Li²⁺ in a spherical cavity with a harmonic potential: Temple and Lehmann bounds

In atomic units, H = −½∇² − 3/r + 0.125r² acts in the 3D continuum region r < 2, with ψ = 0 at r = 2. Enclose E, the second level with ℓ = 1. Levels are counted within that sector.

Bounds, including intermediate ones, are rounded outwards (lower ones down, upper ones up). Gaps and percentages come from the printed numbers.

If E < ρ ≤ E₃, the third level, then (H − E)(H − ρ) ≥ 0. That gives Temple's E ≥ ⟨H⟩ − variance/(ρ − ⟨H⟩) whenever ⟨H⟩ < ρ. The term 0.125r² is at least 0. Removing the wall at r = 2 lowers every level, to the Coulomb level n = 1 + 3 = 4, so E₃ ≥ −3²/(2·4²) ≥ −0.2813. A share 0.28 of the kinetic energy holds −3/r above its level n = 2, −1.125/0.28. The other 0.72 sees the empty cavity, whose third level exceeds 14.86, so E₃ ≥ 0.72·14.86 − 1.125/0.28 ≥ 6.681. The tangent 3/r ≤ (27/32)/r² + 8/3 turns the empty cavity's Bessel order 3/2 into 3/4. That function's third positive zero exceeds 9.801, so E₃ ≥ 9.801²/8 − 8/3 ≥ 9.340. Rounding down, take ρ = 9.3.

Put r = 2x and write the radial function as r f(x). On 0 < x < 1,
  Hf = [−x f″ − 4f′ − (12 − 4x³)f]/(8x).
The measure is x⁴ dx, and f needs f(1) = 0. The first three basis functions are
  f₁ = 1 − x,  Hf₁ = −1/x + 3/2 + ½x² − ½x³
  f₂ = x − x²,  Hf₂ = −(1/2)/x − 1/4 + (3/2)x + ½x³ − ½x⁴
  f₃ = x² − x³,  Hf₃ = −5/4 + (3/4)x + (3/2)x² + ½x⁴ − ½x⁵
i, j | ⟨fᵢ, fⱼ⟩ | ⟨fᵢ, Hfⱼ⟩ | ⟨Hfᵢ, Hfⱼ⟩
1, 1 | 1/105 | 1/504 | 2041/55440
1, 2 | 1/168 | 19/5040 | 3383/73920
2, 2 | 1/252 | 41/7920 | 2443/41184
1, 3 | 1/252 | 221/55440 | 36389/720720
2, 3 | 1/360 | 193/36960 | 9319/137280
3, 3 | 1/495 | 107/20020 | 115847/1441440

The 2×2 secular equation 660ε² − 3436ε − 1101 = 0 has roots −0.30281 and 5.5089 (rounded up), so E ≤ 5.5089. Lehmann's vector, which maximizes the Temple bound, is near
  f = 10f₁ + f₂ = 10 − 9x − x²,
  Hf = −(21/2)/x + 59/4 + (3/2)x + 5x² − (9/2)x³ − ½x⁴,
with ⟨H⟩ = 15467/59620 ≈ 0.2594 and variance 4.2623. Subtracting 4.2623/9.0406 ≈ 0.4715 gives E ≥ −0.213.
The 3×3 secular equation 100672ε³ − 1872464ε² + 5328532ε + 2122795 = 0 has roots −0.35360, 3.9835 and 14.970 (rounded up), so E ≤ 3.9835. Lehmann's vector is near
  f = 18f₁ − 49f₂ + 28f₃ = 18 − 67x + 77x² − 28x³,
  Hf = (13/2)/x + 17/4 − (105/2)x + 51x² − (67/2)x³ + (77/2)x⁴ − 14x⁵,
with ⟨H⟩ = 217571/54132 ≈ 4.019 and variance 0.5426. Subtracting 0.5426/5.281 ≈ 0.103 gives E ≥ 3.916.

More polynomials close the gap, which is given relative to Δ = E₃ − E ≈ 6.94:
functions | Ritz upper | Temple with Ritz's vector | Lehmann lower | gap/Δ | seconds
2 | 5.6 | −4.8 | −0.3 | 0.85 | 0.002
3 | 3.984 | 3.774 | 3.919 | 0.0094 | 0.003
4 | 3.981 | 3.854 | 3.920 | 0.0088 | 0.005
5 | 3.9695 | 3.9631 | 3.9678 | 2.4e-4 | 0.007
7 | 3.969278 | 3.969246 | 3.969266 | 1.7e-6 | 0.01
9 | 3.969277174 | 3.969277127 | 3.969277156 | 2.6e-9 | 0.02

The lower bound that each floor gives, with three functions (the last is min Hψ/ψ for a polynomial with two nodes):
floor | ρ | Lehmann
free atom | −0.2813 | no bound
shared kinetic energy | 6.681 | 3.8325
inverse-square tangent | 9.34 | 3.9202
local energy | 10.91 | 3.9412
At ρ = 9.3, raising the lower bound from 3.919 to 3.969277156 closes 77% of the 3-function gap.

Local-energy bounds on the same level with ∂ψ/∂r = −σψ at r = 2:
σ | lower | upper
0 | 1.2320 | 1.2321
0.5 | 1.5510 | 1.5511
5 | 3.0353 | 3.0354
∞ (ψ = 0) | 3.9692 | 3.9693